A particle in a polyiamond of 22 triangles

·· ·· ·· ▲A ▼B ▲C ··
·· ▼D ▲E ▼F ▲G ▼H ▲I
▼J ▲K ▼L ▲M ▼N ▲O ▼P
▲Q ▼R ▲S ▼T ▲U ▼V ··

These equilateral triangles of side 1 are joined along their common edges. Bound the lowest eigenvalue λ₁ of the continuum −∇² with hard walls. Which corners limit the accuracy?

Bounds are rounded outwards (lower ones down, upper ones up), and the tabulated levels μ are rounded down. Gaps come from the printed bounds.

The area is 11√3/2, so Faber–Krahn gives λ₁ ≥ 1.907. Along the three lattice directions, chord lengths ℓ are at most (4, 4, 3) in L, M and N; (4, 3, 3) in E, F, G, H, O, P and T; (3, 3, 3) in I, U and V. Each chord costs at least π²/ℓ², |∇ψ|² is 2/3 of the three squared derivatives' sum, and no triangle, listed or not, has a smaller Σ1/ℓ² than the first, so λ₁ ≥ (2π²/3)(1/16 + 1/16 + 1/9) ≥ 1.553.

Crouzeix–Raviart functions are linear on each triangle and match only at edge midpoints. Their lowest level μ obeys μu = 16u − 4s, where s sums u over the other edges of an edge's two triangles. By Collatz–Wielandt, the largest s/u for any positive u on the 26 inner edges bounds μ from below:

edge | u | s | s/u ≤
AB | 16 | 42 + 14 = 56 | 3.500
AF | 42 | 16 + 62 + 69 = 147 | 3.500
BC | 14 | 16 + 30 = 46 | 3.286
CH | 30 | 14 + 60 + 31 = 105 | 3.500
DE | 38 | 62 + 69 = 131 | 3.448
EF | 62 | 42 + 38 + 69 + 69 = 218 | 3.517
EL | 69 | 38 + 62 + 62 + 80 = 242 | 3.508
FG | 69 | 42 + 62 + 60 + 79 = 243 | 3.522
GH | 60 | 30 + 69 + 79 + 31 = 209 | 3.484
GN | 79 | 69 + 60 + 83 + 66 = 278 | 3.519
HI | 31 | 30 + 60 + 19 = 109 | 3.517
IP | 19 | 31 + 35 = 66 | 3.474
JK | 29 | 62 + 39 = 101 | 3.483
KL | 62 | 69 + 29 + 39 + 80 = 217 | 3.500
KR | 39 | 29 + 62 + 19 + 27 = 137 | 3.513
LM | 80 | 69 + 62 + 83 + 67 = 281 | 3.513
MN | 83 | 79 + 80 + 67 + 66 = 292 | 3.519
MT | 67 | 80 + 83 + 37 + 36 = 236 | 3.523
NO | 66 | 79 + 83 + 35 + 35 = 232 | 3.516
OP | 35 | 19 + 66 + 35 = 120 | 3.429
OV | 35 | 66 + 35 + 21 = 122 | 3.486
QR | 19 | 39 + 27 = 66 | 3.474
RS | 27 | 39 + 19 + 37 = 95 | 3.519
ST | 37 | 67 + 27 + 36 = 130 | 3.514
TU | 36 | 67 + 37 + 21 = 125 | 3.473
UV | 21 | 35 + 36 = 71 | 3.381

So μ ≥ 16 − 4×236/67 = 128/67, from MT. Liu's bound 1/λ₁ ≤ 1/μ + (0.1893h)² allows for what such functions miss on triangles of side h. With h = 1 it gives λ₁ ≥ 1.788. From above, take a continuous piecewise linear ψ with these values on the lattice with h = 1/2, where dots lie on the wall:

                 ·   ·   ·
               ·   4   4   ·
     ·   ·   ·   8  10   7   ·
       ·   4  11  16  14   8   ·
 ·   ·   ·  11  18  19  14   6   ·
   ·   3   9  16  19  16   9   ·
     ·   6  12  15  14   9   ·
   ·   2   5   8   8   6   ·
 ·   ·   ·   ·   ·   ·   ·

With Σψ² = 3855 and Σψψ′ = 9946 over neighbouring pairs, λ₁ ≤ 32(11565 − 9946)/(11565 + 9946) ≤ 2.409. On finer meshes, the same two methods give:

h | edges | μ | lower | upper | gap/upper | time
1/2 | 118 | 2.154 | 2.113 | 2.401 | 12% | 20 ms
1/4 | 500 | 2.215 | 2.204 | 2.300 | 4.2% | 30 ms
1/8 | 2056 | 2.237 | 2.234 | 2.268 | 1.5% | 60 ms
1/16 | 8336 | 2.245 | 2.244 | 2.257 | 0.58% | 0.8 s (also bounding λ₂ to λ₅)

The finest mesh also proves λ₂ ≥ ρ = 4.82. For a normalized trial state u of energy Λ < ρ and a field σ with div σ = −Λu, let η² = ∫|σ − ∇u|². Lehmann–Goerisch gives 1/λ₁ ≤ 1/Λ + ρη²/(Λ²(ρ − Λ)).

degree | triangles | η² | lower | upper Λ | gap/upper | time
2 | 88 | 0.021 | 2.227 | 2.266 | 1.7% | 20 ms
4 | 88 | 0.0050 | 2.2444 | 2.2538 | 0.42% | 30 ms
2 | 156, graded | 0.0033 | 2.2474 | 2.25365 | 0.28% | 20 ms
4 | 224, graded | 2.4×10⁻⁵ | 2.250636 | 2.250682 | 0.0020% | 70 ms

At a corner of angle θ, ψ grows as r to the power 180°/θ. With degree 4 and no grading, the small triangles that touch singular corners hold these shares of η²:

corner shared by | angle | exponent | share
DEJKL | 300° | 3/5 | 83.2%
ADEF | 240° | 3/4 | 12.7%
JKQR | 240° | 3/4 | 3.5%
the other four together | – | – | 0.3%

The rest of the mesh holds 0.3%.